A stack of two layers of electrons and holes

Fermions with the Coulomb interaction fill parallel planes, each with density 1/(πr_s²) and a neutralizing background in that plane, with no tunnelling. In Hartree units, we bound the ground-state energy per particle, ε, for d = 6, 10 and 20.

Layer | Height z | Charge | r_s | Flavours | Principal masses
1 | 0 | −1 | 15 | 2 | 1, 2
2 | d | 1 | 15 | 1 | 2, 18

Bounds on ε are rounded outwards (lower ones down, upper ones up). Gaps and the trial's gain come from the printed numbers.

A layer with ν flavours has kinetic energy at least t = 1/(ν m r_s²), and its Fermi sea has the exchange energy −8/(3π√ν r_s), with m the masses' geometric mean and exchange reduced by the ellipse. From above, each layer is independently a sea, a polarized sea or a crystal (a polarized determinant of Gaussians on a triangular lattice). Let x be its share of the particles.

Layer | Share x | t | Exchange | Best state | Kinetic | Potential
1 | 1/2 | 0.001571 | −0.0397 | crystal | 0.00789 | −0.06753
2 | 1/2 | 0.000741 | −0.0526 | crystal | 0.00405 | −0.06939
So Σxt = 0.001156 and ε ≤ −0.0624.

From below (Onsager, Lieb–Narnhofer), smear each charge of layer i, and its background, over a ball of radius Rᵢ, and let zᵢⱼ be the layers' distances. By Newton's theorem that can only lower repulsion, and leaves attraction alone if Rᵢ + Rⱼ ≤ zᵢⱼ. The smeared energy is positive, once the self-energies 3x/(5R) are added. A sheet's potential is −2πn|z|, so unsmearing the backgrounds costs xᵢ⟨|zᵢⱼ + h − h′| − zᵢⱼ⟩/r_s,j² for each ordered pair of layers, h and h′ being heights in their balls. Within a layer that's 18xR/(35r_s²). For hollow shells 3/5 and 18/35 become 1/2 and 2/3.

d = 6 | 1 | 2
R | 3 | 3
R/r_s | 0.20 | 0.20
self-energy | 0.100000 | 0.100000
own background | 0.003429 | 0.003429
Opposite charges about touch for 1–2 (3 + 3 ≤ 6). No two layers' balls overlap. So ε ≥ 0.001156 − 0.200000 − 0.006858, which certifies −0.2058.

d = 10 | 1 | 2
R | 5 | 5
R/r_s | 0.33 | 0.33
self-energy | 0.060000 | 0.060000
own background | 0.005714 | 0.005714
Opposite charges about touch for 1–2 (5 + 5 ≤ 10). No two layers' balls overlap. So ε ≥ 0.001156 − 0.120000 − 0.011428, which certifies −0.1303.

d = 20 | 1 | 2
R | 10 | 10
R/r_s | 0.67 | 0.67
self-energy | 0.030000 | 0.030000
own background | 0.011429 | 0.011429
Opposite charges about touch for 1–2 (10 + 10 ≤ 20). No two layers' balls overlap. So ε ≥ 0.001156 − 0.060000 − 0.022858, which certifies −0.0818.

ε ≥ | d = 6 | d = 10 | d = 20
equal shells | −0.1744 (R = 3) | −0.1137 (R = 5) | −0.0785 (R = 10)
unequal shells | −0.1744 | −0.1137 | −0.0785
unequal balls | −0.2058 | −0.1303 | −0.0818
best gap/0.0636, the trial's gain over Σxt | 176% | 81% | 25%